Raising a lower bound a few operators at a time: 7 electrons in 6 orbitals of the radical [CH]=CC#N

The radical C₃H₂N (SMILES [CH]=CC#N, with its heavy atoms numbered from the left). Bond lengths in Å: C1–C2 1.30; C3–N 1.15. We keep 7 electrons in 6 localized ROHF/cc-pVDZ orbitals of the doublet, and freeze the other 20. Filled in the mean field: 1 = sp(N), 2 = π(C3–N), 3 = π(C1–C2). Half filled: 4 = sp(C1). Empty: 5 = π*(C1–C2), 6 = π*(C3–N).

Let a_p and b_p remove an up and a down electron from orbital p, and E_pq = a_p†a_q + b_p†b_q. Then H = Σ h_pq E_pq + ½ Σ (pq|rs) (E_pq E_rs − δ_qr E_ps) is defined by these rounded integrals, with h_pq = h_qp and (pq|rs) = (qp|rs) = (rs|pq). Any others are set to zero. That can drop small repulsion integrals, apart from their mean field, which we add to h. With that and the rounding, this H is only a model of the active space. Energies are in millihartree.
h11 = −2778, h22 = −2551, h33 = −2058, h44 = −1871, h55 = −1748, h66 = −2162, h14 = −4, h23 = −24, h25 = −54, h26 = 204, h35 = 36, h36 = −70, h56 = 102
(11|11) = 764, (11|22) = 482, (11|33) = 165, (11|44) = 138, (11|55) = 162, (11|66) = 494, (22|22) = 529, (22|33) = 221, (22|44) = 176, (22|55) = 215, (22|66) = 524, (33|33) = 456, (33|44) = 393, (33|55) = 464, (33|66) = 247, (44|44) = 588, (44|55) = 442, (44|66) = 190, (55|55) = 505, (55|66) = 239, (66|66) = 553
(12|12) = 39, (16|16) = 56, (23|23) = 6, (25|25) = 9, (26|26) = 148, (34|34) = 15, (35|35) = 132, (36|36) = 16, (45|45) = 25, (56|56) = 9
(11|14) = 11, (11|23) = −13, (11|25) = 42, (11|26) = −165, (11|35) = −21, (11|36) = 41, (11|56) = −24, (22|23) = 6, (22|25) = 39, (22|26) = −36, (22|35) = −34, (22|36) = 44, (22|56) = −6, (33|25) = −26, (33|26) = 45, (33|35) = −16, (33|36) = −39, (33|56) = 20, (44|14) = −7, (44|23) = −13, (44|25) = −30, (44|26) = 30, (44|35) = 100, (44|36) = −34, (55|25) = −31, (55|26) = 41, (55|35) = 11, (55|36) = −42, (55|56) = 17, (66|23) = 11, (66|25) = 35, (66|26) = −15, (66|35) = −44, (66|36) = 45
(12|15) = 6, (12|16) = −43, (13|16) = 6, (15|16) = −6, (23|26) = 22, (23|35) = −16, (25|26) = −13, (25|35) = −7, (25|36) = 9, (26|35) = −10, (26|56) = 20, (34|45) = 17, (35|56) = −25

E₀ is the lowest energy of this finite-basis H for 7 electrons with total spin 1/2. ⟨H⟩ is linear in the moments γ_pq = ⟨E_pq⟩ and Γ(pq|rs) = ⟨E_pq E_rs⟩ − δ_qr γ_ps, the spin-free one- and two-electron reduced density matrices (RDMs). As H is real, we can take the state to be real, with γ_pq = γ_qp and Γ(pq|rs) = Γ(rs|pq) = Γ(qp|sr). Minimizing ⟨H⟩ over all values of the moments that meet a chosen set of necessary conditions is a semidefinite program, and gives a lower bound (the variational 2-RDM method, or bootstrap).

Our operators are the excitations E_pq, the triplet excitations M_pq = √6 b_p†a_q, the singlet pairs S_pq = b_q a_p + b_p a_q, the triplet pairs T_pq = √6 a_q a_p, the hole pairs S† and T†, and c_p = √2 a_p and c†. The square roots only clear fractions. Averaging a state over all directions of its spin leaves γ and Γ unchanged, so we always do so, for trial states too. Then γ and Γ determine the averages of our operators' products. Normal ordering gives
⟨E_pq†E_rs⟩ = δ_pr γ_qs + Γ(qp|rs)
⟨M_pq†M_rs⟩ = 3δ_pr γ_qs − Γ(qp|rs) − 2Γ(qs|rp)

The N-representability conditions that we impose are:
- Sum rules, two for the number of electrons and one for the total spin: Σ γ_pp = 7, Σ_r Γ(pq|rr) = 6γ_pq and Σ Γ(pq|qp) = −12.
- Box bounds: 0 ≤ γ_pp ≤ 2, 0 ≤ Γ(pp|qq) ≤ 4, and any other γ is within ±1 and Γ within ±2.
- ⟨A†A⟩ ≥ 0 for each single operator A above.
- The square O†O has ⟨O†O⟩ ≥ 0 for every real combination O of the operators in a chosen basis, so that their moment matrix ⟨A†B⟩ is positive semidefinite. It has a block for each type of operator, and the constant 1 counts as type E. Complete blocks give the P (S, T), Q (S†, T†) and G (E, M) conditions.

This H is small enough to diagonalize, so we do that first. To make a trial state, we take the main kets of the exact lowest state, and optimize and round their amplitudes. This trial state, which we don't normalize, gives an upper bound. In its kets, pq creates the singlet pair a_p†b_q† + a_q†b_p†, pp creates a_p†b_p†, and a lone p creates a_p†.
ψ = 200|11 22 33 4⟩ − 37|11 22 55 4⟩ − 32|11 33 66 4⟩ − 15|11 22 34 5⟩ − 7|22 33 66 4⟩ + 6|11 33 56 4⟩ + 6|11 55 66 4⟩ − 5|11 22 35 4⟩ − 4|11 23 55 4⟩ − 4|11 25 36 4⟩ + 3|11 22 56 4⟩ + 2|11 22 34 6⟩ − 2|11 22 66 4⟩ − 2|11 33 55 4⟩ + 2|11 34 66 5⟩ − |11 23 66 4⟩ + |11 36 55 4⟩ + |22 33 56 4⟩
Its energy is U ≈ −10169.695, and its correlation energy, counted from its first ket, is 55. The orbitals hold 2.00, 1.94, 1.92, 1.00, 0.08 and 0.06 electrons. By the gap we mean U minus the lower bound, and by a gain or loss a rise or fall of the lower bound. We also solve with complete blocks beforehand, and use that bound and E₀ to judge our progress and decide when to stop.

We start from 72 operators, and add 6 by a quick search that, after each solve, takes the candidate with the highest estimated gain per operator. That gives this basis:
Complete blocks: S, S†, T, T†
Block E: E11, E33, E35, E44, E55, E66
The bound is then −10243.6.

At each step we look for single operators or small groups that would rule out the current minimizer, and shortlist them, mainly by cheap estimates that use ψ. We try each candidate by solving again, and keep the one that raises the bound most per operator. Those that we show or work through are picked afterwards: the winner, and a sample that favours large gains and violations. Choices are made before rounding, and ties or very near ties are broken arbitrarily. Gains, losses and computed bounds follow from the rounded gaps, so a very small gain or loss shows as zero. Moments, matrix entries, weights and other diagnostics are each rounded from unrounded values, so they can disagree in the last digits, or show as zero when small. Numbers are computed in floating point unless they are called proved. Proved bounds are rounded outwards, and the windows between them come from the printed numbers, as do percentages. By the minimizer we mean the optimal moments, taken near their analytic centre if they aren't unique.

In tables, O combines the new operators, and perhaps some already in the basis, so that its square has a negative average at the minimizer.

Steps 1 to 3, showing only what we keep:
step | gap | add | O | ⟨O†O⟩ | in ψ | gain
1 | 73.9 | 1 | E44 + 0.8 E35 − 1.1 | −0.12 | 0.050 | 29.5
2 | 44.4 | E53 | E35 + 0.5 E44 − 0.3 E11 + 0.3 E53 | −0.14 | 0.033 | 10.4
3 | 34.0 | E26, E62 | E26 − E35 − 0.4 E53 + 0.4 E62 | −0.69 | 0.17 | 14.0

The dual solution is a certificate: it writes ⟨H⟩ as the bound plus nonnegative terms, such as weighted squares. A term's slack is its value in ψ, so the slacks add up to the gap and show where the bound, or ψ, falls short. In a tight certificate, an operator's square can therefore have a large weight only if the operator nearly annihilates ψ. A certificate's split into squares isn't unique, so squares that we quote in different places can come from different splits.

Step 4. The gap is 20.00. We try 16 candidates, and show 8.
Terms with most slack, taking at most one from each block: the square of S66 + 0.8 S36 + 0.2 S22 + 0.15 S26 + … with weight 47 has 2.4; the square of S22† + 0.97 S11† + 0.37 S25† + 0.28 S66† + … with weight 49 has 1.8; the square of T35† + 0.43 T25† − 0.4 T23† − 0.34 T26† + … with weight 31 has 1.5.
The off-diagonal moments that lower the minimizer's energy most, relative to ψ, are Γ(11|26) = 0.04 (0.00 in ψ; coefficient −330 in ⟨H⟩, counting every term with this moment), Γ(26|26) = −0.39 (−0.31 in ψ; coefficient 148 in ⟨H⟩) and Γ(11|25) = −0.11 (0.00 in ψ; coefficient 84 in ⟨H⟩).
add | O | ⟨O†O⟩ | in ψ | gain
E25 | E25 − E44 + 0.5 E11 | −0.068 | 0.0087 | 3.52
E25, E36, E52 | E36 − 0.9 E44 + 0.6 E25 + 0.5 E11 + 0.2 E52 | −0.21 | 0.060 | 7.66
E25, E36, E63 | E25 − 0.8 E44 + 0.5 E36 + 0.4 E11 + 0.2 E63 | −0.19 | 0.052 | 7.25
E25, E63 | E25 − 0.6 E44 + 0.4 E11 + 0.2 E63 | −0.10 | 0.092 | 5.59
E36, E52 | E36 − 0.7 E44 + 0.4 E11 + 0.2 E52 | −0.10 | 0.059 | 6.12
E52 | E35 + 0.2 E53 − 0.06 E52 | −0.0048 | 0.0055 | 1.15
E65 | E44 − 0.7 E65 − 0.5 E11 − 0.3 E66 | −0.022 | 0.037 | 1.69
M22, M33 | M22 + M33 | −0.25 | 0.035 | 0.64
We keep E25, which moves an electron from π*(C1–C2) to π(C3–N). Since E25 puts an electron into the nearly full π(C3–N), it nearly annihilates ψ, and its square averages to only 0.0075 there. The new certificate has E25 in the square of E44 + 0.89 E55 − 0.35 E25 + 0.11 E53 − 2.67 + …, with weight 117, and its cross terms with E25 supply −9.2 of the coefficient −14 of Γ(25|35) in ⟨H⟩.

Step 5. The gap is 16.48. We try 15 candidates, and show 7.
The minimizer has Γ(35|35) = −0.41 (−0.35 in ψ; coefficient 132 in ⟨H⟩). For A = E35, B = E26, C = E53 and D = E52,
⟨A†A⟩ = γ55 + Γ(35|53) = 0.0905
⟨A†B⟩ = Γ(26|53) = −0.0239, ⟨B†B⟩ = γ66 + Γ(26|62) = 0.076
⟨A†C⟩ = Γ(35|35) = −0.4064, ⟨B†C⟩ = Γ(26|35) = 0.063, ⟨C†C⟩ = γ33 + Γ(35|53) = 1.896
⟨A†D⟩ = Γ(25|35) = 0.084, ⟨B†D⟩ = Γ(25|26) = 0.07, ⟨C†D⟩ = γ23 + Γ(25|53) = 0.01, ⟨D†D⟩ = γ22 + Γ(25|52) = 1.83
So O = A + 0.2B + 0.2C − 0.05D has ⟨O†O⟩ = −0.0031, against 0.0036 in ψ.
Adding E52 gains 0.43.
Other candidates:
add | O | ⟨O†O⟩ | in ψ | gain
E63 | E25 + 0.2 E63 | −0.065 | 0.052 | 2.07
E36, E52 | E36 + 0.2 E52 | −0.063 | 0.050 | 4.14
E43, E45, E46 | E46 + 0.8 E45 + 0.3 E43 | −0.063 | 0.080 | 0.50
E65 | E44 − 0.5 E65 − 0.26 E11 − 0.1 E66 − 0.5 | −0.0052 | 0.019 | 0.65
M22, M33 | M33 + 0.9 M22 | −0.18 | 0.034 | 0.84
M35, M53, M62 | M35 − 0.2 M53 − 0.1 M62 | −0.084 | 0.061 | 1.45
We keep E63, which moves an electron from π(C1–C2) to π*(C3–N).

Step 6. The gap is 14.41. We try 13 candidates.
Slack in each block or other part of the certificate, leaving out any that rounds to zero: single operators 0.7, E 2.1, S 4.7, S† 3.6, T 2.0, T† 1.3.
Terms with most slack: the square of S45 + 0.28 S34 − 0.03 S46 with weight 34 has 1.9; the square of T35 + 0.47 T36 − 0.29 T25 + 0.17 T26 + … with weight 39 has 1.6; the square of S34† + 0.3 S45† + … with weight 24 has 1.3.
Off the diagonal, the energy is lowered most by Γ(11|26) = 0.034 (0.000 in ψ; coefficient −330 in ⟨H⟩), Γ(35|35) = −0.40 (−0.35 in ψ; coefficient 132 in ⟨H⟩), Γ(26|26) = −0.35 (−0.31 in ψ; coefficient 148 in ⟨H⟩) and Γ(34|45) = −0.30 (−0.14 in ψ; coefficient 34 in ⟨H⟩).
As a check, we then solve for each operator not yet in block E, with these gains: E12 → 0.00; E13 → 0.00; E14 → 0.00; E15 → 0.00; E16 → 0.00; E21 → 0.00; E22 → 0.00; E23 → 0.20; E24 → 0.00; E31 → 0.00; E32 → 1.13; E34 → 0.00; E36 → 1.66; E41 → 0.00; E42 → 0.00; E43 → 0.00; E45 → 0.00; E46 → 0.00; E51 → 0.00; E52 → 0.45; E54 → 0.00; E56 → 0.34; E61 → 0.00; E64 → 0.00; E65 → 0.35.
The best of these is also the best of our candidates. We keep E36, which moves an electron from π*(C3–N) to π(C1–C2). Since E36 takes an electron from the nearly empty π*(C3–N), it nearly annihilates ψ, and its square averages to only 0.0057 there. The new certificate has E36 in the square of E44 + 0.76 E55 + 0.7 E33 − 0.46 E36 − 2.21 + …, with weight 102, and its cross terms with E36 supply −65 of the coefficient −78 of Γ(33|36) in ⟨H⟩.

Step 7. The gap is 12.75. We try 14 candidates, and show 6.
(a) The minimizer has Γ(25|36) = −0.27 (−0.08 in ψ; coefficient 18 in ⟨H⟩), γ22 = 1.93, γ66 = 0.069, Γ(25|52) = −0.05 and Γ(36|63) = −0.056. For O = E36 + 0.1 E52,
⟨O†O⟩ = [γ66 + Γ(36|63)] + 0.01[γ22 + Γ(25|52)] + 0.2Γ(25|36) = 0.013 + 0.019 − 0.054 = −0.022, against 0.0091 in ψ.
Adding E52 gains 1.39.
(b) The minimizer has Γ(35|35) = −0.403 (−0.35 in ψ; coefficient 132 in ⟨H⟩), Γ(34|45) = −0.26 (−0.14 in ψ; coefficient 34 in ⟨H⟩), γ33 = 1.91, γ44 = 1.00, γ55 = 0.099, Γ(33|55) = 0.023, Γ(35|44) = 0.01, Γ(35|53) = −0.011 and Γ(44|44) = 0.01. For O = M35 − 0.2 M53 − 0.1 M44,
⟨O†O⟩ = [3γ55 − 2Γ(33|55) − Γ(35|53)] + 0.04[3γ33 − 2Γ(33|55) − Γ(35|53)] + 0.01[3γ44 − 3Γ(44|44)] + 1.2Γ(35|35) + 0.16[2Γ(34|45) + Γ(35|44)] = 0.262 + 0.228 + 0.030 − 0.484 − 0.082 = −0.046, against 0.014 in ψ.
Adding M35, M44 and M53 gains 0.92.
Gains from other candidates: E23 → 0.23; E32 → 0.82; E34 and E54 → 0.04; M22 and M33 → 0.23.
We keep E52, which moves an electron from π(C3–N) to π*(C1–C2).

Step 8. The gap is 11.36. We try 13 candidates, and show 6.
The minimizer has Γ(25|36) = −0.22 (−0.08 in ψ; coefficient 18 in ⟨H⟩) and Γ(26|26) = −0.339 (−0.310 in ψ; coefficient 148 in ⟨H⟩). For A = M26, B = M62 and C = M53,
⟨A†A⟩ = 3γ66 − 2Γ(22|66) − Γ(26|62) = 0.186
⟨A†B⟩ = −3Γ(26|26) = 1.017, ⟨B†B⟩ = 3γ22 − 2Γ(22|66) − Γ(26|62) = 5.78
⟨A†C⟩ = −2Γ(25|36) − Γ(26|35) = 0.40, ⟨B†C⟩ = −2Γ(23|56) − Γ(26|53) = 0.08, ⟨C†C⟩ = 3γ33 − 2Γ(33|55) − Γ(35|53) = 5.70
So O = A − 0.2B − 0.07C has ⟨O†O⟩ = −0.015, against 0.031 in ψ.
Adding M26, M53 and M62 gains 0.25.
Other candidates:
add | O | ⟨O†O⟩ | in ψ | gain
E34, E46, E54 | E34 + 0.4 E46 + 0.3 E54 | −0.010 | 0.059 | 0.11
E56 | E36 + 0.5 E56 + 0.46 E44 − 0.22 E11 + 0.1 E52 | −0.0059 | 0.022 | 0.42
M26, M33, M62 | M26 + M33 − 0.2 M62 | −0.092 | 0.047 | 0.26
M35, M44, M53 | M35 − 0.2 M53 − 0.1 M44 | −0.046 | 0.014 | 1.08
M56, M66 | M66 − 0.3 M56 | −0.012 | 0.0080 | 0.18
We keep E56, which moves an electron from π*(C3–N) to π*(C1–C2).

Step 9. The gap is 10.94. We try 14 candidates, and show 6.
Gains from some candidates: E23 → 0.12; E24, E34 and E54 → 0.11; E32 → 0.28; E65 → 0.34; M35, M44 and M53 → 0.99; M35, M53 and M66 → 0.31.
A larger group can help where its members can't. So when progress is slow, we may also add many of a block's operators at once, and repeatedly drop those that the certificate needs least. Of the groups along the way that are small enough for one step (never over 14) and keep over 15% of the gain that the pruning starts with, we take the one that gains most per operator. Blocks that are hardly violated or lack fewer than four operators are left out. A dash means that the operators added gain too little to be worth pruning, or that pruning left no such group.
block | lowest eigenvalue if complete | missing operators | gain from all | group left by pruning | its gain | per operator
E | −0.012 | 22 | 0.82 | – | – | –
M | −0.15 | 36 | 5.17 | M35, M44, M53, M62 | 2.11 | 0.53
We keep M35, M44, M53 and M62.

Step 10. The gap is 8.83. We try 24 candidates, and show 9.
Slack by part: single operators 0.1, E 1.2, M 0.8, S 2.0, S† 1.8, T 1.7, T† 1.2.
(a) The minimizer has Γ(36|65) = −0.037 (0.00 in ψ; coefficient 0 in ⟨H⟩), Γ(66|66) = 0.064 (0.052 in ψ), γ33 = 1.90, γ55 = 0.106, γ66 = 0.064, Γ(33|55) = 0.018, Γ(35|35) = −0.39, Γ(35|53) = −0.011 and Γ(35|66) = 0.004. For O = M66 − 0.7 M35 + 0.1 M53,
⟨O†O⟩ = [3γ66 − 3Γ(66|66)] + 0.49[3γ55 − 2Γ(33|55) − Γ(35|53)] + 0.01[3γ33 − 2Γ(33|55) − Γ(35|53)] + 1.2[Γ(35|66) + 2Γ(36|65)] + 0.42Γ(35|35) = 0.000 + 0.144 + 0.057 − 0.084 − 0.164 = −0.047, against 0.028 in ψ.
Adding M66 gains 0.29.
(b) The minimizer has γ56 = −0.033 (−0.017 in ψ; coefficient 204 in ⟨H⟩) and Γ(35|35) = −0.39 (−0.35 in ψ; coefficient 132 in ⟨H⟩). For A = E35, B = E36, C = E32 and D = E53,
⟨A†A⟩ = γ55 + Γ(35|53) = 0.0944
⟨A†B⟩ = γ56 + Γ(35|63) = −0.0204, ⟨B†B⟩ = γ66 + Γ(36|63) = 0.0511
⟨A†C⟩ = γ25 + Γ(23|35) = 0.0052, ⟨B†C⟩ = γ26 + Γ(23|36) = 0.0469, ⟨C†C⟩ = γ22 + Γ(23|32) = 0.104
⟨A†D⟩ = Γ(35|35) = −0.3939, ⟨B†D⟩ = Γ(35|36) = 0.000, ⟨C†D⟩ = Γ(23|53) = 0.001, ⟨D†D⟩ = γ33 + Γ(35|53) = 1.887
So O = A + 0.7B − 0.3C + 0.2D has ⟨O†O⟩ = −0.0048, against 0.010 in ψ.
Adding E32 gains 0.51.
Gains from other candidates: M22, M33 and M66 → 0.87; M23 → 0.02; M25 → 0.01; M26 → 0.08; M36 → 0.38; M55 → 0.05; M56 → 0.20.
We keep E32, which moves an electron from π(C3–N) to π(C1–C2).

Step 11. The gap is 8.32. We try 23 candidates.
Terms with most slack: the square of T26 − 0.42 T35 − 0.39 T36 + 0.26 T25 + … with weight 41 has 1.1; the square of S45 + 0.2 S34 + … with weight 26 has 1.0.
As a check, we then solve for each operator not yet in block M, with these gains: M11 → 0.00; M12 → 0.00; M13 → 0.00; M14 → 0.00; M15 → 0.00; M16 → 0.00; M21 → 0.00; M22 → 0.08; M23 → 0.00; M24 → 0.00; M25 → 0.01; M26 → 0.09; M31 → 0.00; M32 → 0.00; M33 → 0.00; M34 → 0.00; M36 → 0.34; M41 → 0.00; M42 → 0.00; M43 → 0.00; M45 → 0.00; M46 → 0.00; M51 → 0.00; M52 → 0.26; M54 → 0.00; M55 → 0.02; M56 → 0.06; M61 → 0.00; M63 → 0.01; M64 → 0.00; M65 → 0.00; M66 → 0.29.
The best of these is also the best of our candidates. We keep M36, which moves an electron from π*(C3–N) to π(C1–C2) and flips its spin. The new certificate has M36 in the square of M35 − 0.2 M53 + 0.14 M36 − 0.09 M44 + …, with weight 62, and its cross terms with M36 supply 51 of the coefficient 204 of γ56 in ⟨H⟩.

Step 12. The gap is 7.98. We try 23 candidates, and show 6.
add | O | ⟨O†O⟩ | in ψ | gain
E23 | E25 + 0.4 E23 + 0.2 E26 + 0.2 E35 − 0.1 E55 + 0.07 E63 | −0.0013 | 0.014 | 0.10
E34, E54, E64 | E34 + 0.2 E54 − 0.1 E64 | −0.0071 | 0.039 | 0.05
M22 | M22 − 0.8 M35 − 0.6 M36 + 0.15 M53 | −0.048 | 0.020 | 0.15
M22, M33, M66 | M33 + M66 + 0.6 M22 | −0.12 | 0.034 | 0.89
M26, M33, M66 | M33 + M66 + 0.3 M26 | −0.10 | 0.048 | 1.09
M66 | M66 − 0.7 M35 + 0.1 M53 | −0.050 | 0.028 | 0.36
We keep M26, M33 and M66. To see why M26 and M62 go together, note that M26|11 33 66 4⟩ = −M62|11 22 33 4⟩. These kets have amplitudes −32 and 200 in ψ, so they cancel in M26 − 0.16 M62. Its square averages to 0.0078 in ψ, against 0.16 for M26 alone. The new certificate has M26 in the square of M26 + 0.55 M66 + 0.37 M36 − 0.17 M62 + …, with weight 19.

Step 13. The gap is 6.89. We try 20 candidates, and show 8.
add | O | ⟨O†O⟩ | in ψ | gain
E65 | E33 + E55 + 0.3 E56 − 0.3 E65 − 2 | −0.0050 | 0.0044 | 0.62
M11 | M11 − 0.9 M35 + 0.17 M53 + 0.1 M44 + 0.03 M62 | −0.0035 | 0.011 | 0.01
M22 | M22 + 0.8 M33 | −0.032 | 0.024 | 0.13
M25 | M25 + 0.1 M35 + 0.03 M62 | −0.012 | 0.0069 | 0.03
M52 | M35 + 0.9 M26 − 0.23 M53 − 0.2 M62 − 0.13 M44 + 0.07 M52 | −0.017 | 0.036 | 0.33
M56 | M66 − 0.2 M56 | −0.0070 | 0.0061 | 0.24
M63 | M35 − 0.2 M26 − 0.2 M36 − 0.19 M53 − 0.11 M44 + 0.02 M63 | −0.0010 | 0.011 | 0.02
M65 | M66 + 0.2 M65 | −0.0075 | 0.011 | 0.16
We keep E65, which moves an electron from π*(C1–C2) to π*(C3–N).

Step 14. The gap is 6.27. We try 19 candidates, and show 8.
add | O | ⟨O†O⟩ | in ψ | gain
E34, E54, E64 | E34 + 0.2 E54 − 0.1 E64 | −0.0081 | 0.039 | 0.07
M22 | M22 + 0.8 M33 | −0.032 | 0.024 | 0.19
M22, M55 | M55 + 0.8 M22 + 0.7 M66 | −0.11 | 0.030 | 0.54
M25 | M25 + 0.2 M35 + 0.03 M62 | −0.013 | 0.0091 | 0.05
M32 | M26 + 0.5 M33 + 0.3 M36 − 0.2 M32 − 0.16 M62 − 0.02 M53 | −0.0059 | 0.016 | 0.11
M52 | M35 + 0.8 M26 − 0.22 M53 − 0.17 M62 − 0.1 M44 + 0.06 M52 | −0.016 | 0.017 | 0.34
M55 | M66 + 0.9 M55 | −0.055 | 0.029 | 0.22
M56 | M66 − 0.3 M56 | −0.0094 | 0.0080 | 0.38
We keep M56, which moves an electron from π*(C3–N) to π*(C1–C2) and flips its spin.

Step 15. The gap is 5.89. We try 18 candidates, and show 6.
Slack by part: E 0.8, M 1.2, S 1.5, S† 1.3, T 0.6, T† 0.5.
add | O | ⟨O†O⟩ | in ψ | gain
E23 | (no short one found with round coefficients and a sizeable violation) | – | – | 0.30
M22, M55 | M55 + 0.8 M22 + 0.7 M66 | −0.12 | 0.030 | 0.57
M25 | M25 + 0.2 M26 + 0.1 M35 | −0.013 | 0.0066 | 0.03
M52 | M35 − 0.2 M53 − 0.1 M44 + 0.03 M52 − 0.03 M62 | −0.0059 | 0.011 | 0.29
M55 | M66 + 0.9 M55 | −0.058 | 0.029 | 0.24
M65 | M66 + 0.2 M65 | −0.0054 | 0.011 | 0.22
We keep E23, which moves an electron from π(C1–C2) to π(C3–N).

Step 16. The gap is 5.59. We try 17 candidates, and show 9.
Terms with most slack: the square of M35 + 0.29 M26 − 0.2 M53 + 0.17 M36 + … with weight 56 has 0.9; the square of S45 + 0.18 S34 + … with weight 25 has 0.8.
add | O | ⟨O†O⟩ | in ψ | gain
E14 | E33 + E55 + 0.8 E14 + 0.3 E56 + 0.1 E23 − 2 | −0.0021 | 0.0032 | 0.00
E16, E34, E54 | E34 − 0.6 E16 + 0.2 E54 | −0.0041 | 0.034 | 0.00
E34, E54, E64 | E34 + 0.2 E54 − 0.1 E64 | −0.010 | 0.039 | 0.10
M11 | M11 − 0.8 M35 + 0.16 M53 + 0.08 M44 + 0.03 M62 | −0.0025 | 0.0090 | 0.01
M14 | M66 − 0.8 M14 − 0.2 M56 − 0.02 M44 | −0.0028 | 0.010 | 0.00
M22 | M22 + 0.8 M33 + 0.1 M26 | −0.015 | 0.025 | 0.10
M32 | M26 + 0.4 M33 + 0.3 M36 − 0.2 M32 − 0.16 M62 − 0.03 M53 | −0.0046 | 0.016 | 0.13
M52 | M35 − 0.2 M53 − 0.1 M44 + 0.03 M52 − 0.03 M62 | −0.0056 | 0.011 | 0.26
M55 | M55 + M66 | −0.094 | 0.035 | 0.34
We keep M55, which flips the spin in π*(C1–C2). The new certificate has M55 in the square of M35 + 0.33 M55 + 0.31 M66 − 0.1 M44 + …, with weight 39, and its cross terms with M55 supply 5.2 of the coefficient 25 of Γ(45|54) in ⟨H⟩.

Step 17. The gap is 5.25. We try 17 candidates, and show 9.
(a) The minimizer has Γ(35|35) = −0.384 (−0.353 in ψ; coefficient 132 in ⟨H⟩) and Γ(34|45) = −0.18 (−0.14 in ψ; coefficient 34 in ⟨H⟩). For A = M35, B = M53, C = M44 and D = M52,
⟨A†A⟩ = 3γ55 − 2Γ(33|55) − Γ(35|53) = 0.2660
⟨A†B⟩ = −3Γ(35|35) = 1.1528, ⟨B†B⟩ = 3γ33 − 2Γ(33|55) − Γ(35|53) = 5.707
⟨A†C⟩ = −2Γ(34|45) − Γ(35|44) = 0.3495, ⟨B†C⟩ = −2Γ(34|45) − Γ(35|44) = 0.349, ⟨C†C⟩ = 3γ44 − 3Γ(44|44) = 2.99
⟨A†D⟩ = −3Γ(25|35) = −0.213, ⟨B†D⟩ = 3γ23 − 2Γ(23|55) − Γ(25|53) = 0.022, ⟨C†D⟩ = −2Γ(24|45) − Γ(25|44) = 0.00, ⟨D†D⟩ = 3γ22 − 2Γ(22|55) − Γ(25|52) = 5.53
So O = A − 0.2B − 0.1C + 0.04D has ⟨O†O⟩ = −0.0014, against 0.014 in ψ.
Adding M52 gains 0.33.
(b) The minimizer has Γ(22|55) = 0.174 (0.147 in ψ) and Γ(55|55) = 0.092 (0.067 in ψ). For A = M25, B = M55 and C = M35,
⟨A†A⟩ = 3γ55 − 2Γ(22|55) − Γ(25|52) = 0
⟨A†B⟩ = −3Γ(25|55) = −0.014, ⟨B†B⟩ = 3γ55 − 3Γ(55|55) = 0.011
⟨A†C⟩ = −2Γ(23|55) − Γ(25|53) = −0.050, ⟨B†C⟩ = −3Γ(35|55) = 0.02, ⟨C†C⟩ = 3γ55 − 2Γ(33|55) − Γ(35|53) = 0.27
So O = A + 0.5B + 0.2C has ⟨O†O⟩ = −0.016, against 0.024 in ψ.
Adding M25 gains 0.04.
Gains from other candidates: E14 → 0.00; E15 and E45 → 0.00; E15 and E46 → 0.00; E45 and E46 → 0.00; M14 → 0.00; M22 → 0.18; M65 → 0.16.
We keep M52, which moves an electron from π(C3–N) to π*(C1–C2) and flips its spin.

Step 18. The gap is 4.92. We try 16 candidates, and show 8.
add | O | ⟨O†O⟩ | in ψ | gain
E15, E45, E46 | E46 − 0.8 E15 + 0.4 E45 | −0.015 | 0.028 | 0.00
E34, E54, E64 | E34 + 0.2 E54 − 0.1 E64 | −0.0069 | 0.039 | 0.06
M11 | M11 + 0.8 M35 − 0.2 M26 − 0.15 M53 − 0.07 M44 | −0.0034 | 0.0061 | 0.01
M14 | M55 + 0.7 M14 + 0.3 M56 | −0.0036 | 0.032 | 0.00
M22 | M22 + M55 | −0.086 | 0.034 | 0.22
M23 | M35 + 0.5 M33 + 0.3 M23 − 0.2 M53 − 0.1 M44 − 0.03 M62 | −0.0074 | 0.035 | 0.11
M25 | M25 + 0.6 M35 − 0.1 M53 | −0.025 | 0.015 | 0.16
M65 | M66 + 0.2 M65 | −0.0057 | 0.011 | 0.24
We keep M65, which moves an electron from π*(C1–C2) to π*(C3–N) and flips its spin. The new certificate has M65 in the square of M66 − 0.26 M26 − 0.18 M35 + 0.13 M65 + …, with weight 45, and its cross terms with M65 supply 35 of the coefficient 204 of γ56 in ⟨H⟩.

With 24 operators added, the bound is −10174.38 and the gap is 4.68. We stop here to keep the program small.

Gains from completing one block: E → 0.09; M → 0.86.
Completing every block, which gives all of P, Q and G, would leave a gap of 3.73. Adding the T1 and T2 conditions as well, ⟨O†O + OO†⟩ ≥ 0 for every cubic O, would leave 0.552.

To see which of the first 17 choices still matter, we take each out of the final basis in turn:
operators | gain when added | loss if removed now
1 | 29.5 | 7.27
E53 | 10.4 | 8.10
E26, E62 | 14.0 | 13.86
E25 | 3.52 | 1.73
E63 | 2.07 | 0.64
E36 | 1.66 | 1.84
E52 | 1.39 | 1.00
E56 | 0.42 | 1.18
M35, M44, M53, M62 | 2.11 | 4.74
E32 | 0.51 | 0.42
M36 | 0.34 | 0.30
M26, M33, M66 | 1.09 | 2.41
E65 | 0.62 | 0.90
M56 | 0.38 | 0.56
E23 | 0.30 | 0.33
M55 | 0.34 | 0.28
M52 | 0.33 | 0.41

The sum-of-squares certificate for the conditions that we chose, rounded to rational numbers and verified in exact arithmetic, proves E₀ ≥ −10174.38. These are some of its main squares:
weight | operator | slack
297 | E44 + 0.84 E55 + 0.78 E33 − 2.87 + … | 0.44
163 | E26 − 0.24 E35 + 0.19 E33 − 0.25 + … | 0.42
79 | M35 − 0.2 M53 + 0.17 M55 − 0.12 M66 + … | 0.74
69 | S66 + 0.26 S26 + 0.16 S22 + 0.08 S25 + … | 0.19
60 | E33 + 0.98 E55 − 0.44 E35 − 2.02 + … | 0.17
32 | M26 + 0.2 M36 + 0.19 M33 − 0.16 M62 + … | 0.17
The sum E33 + E55 counts the electrons in π(C1–C2) and π*(C1–C2) together, and that number fluctuates much less than its parts: its variance is 0.0039 in ψ, against 0.14 for E55 alone.

With the trial state, we have proved −10174.38 ≤ E₀ ≤ −10169.69, a window of 4.69, or 8.5% of ψ's correlation energy. Our earlier diagonalization gave E₀ ≈ −10170.16, so the lower bound is off by 4.22 and the upper by 0.47.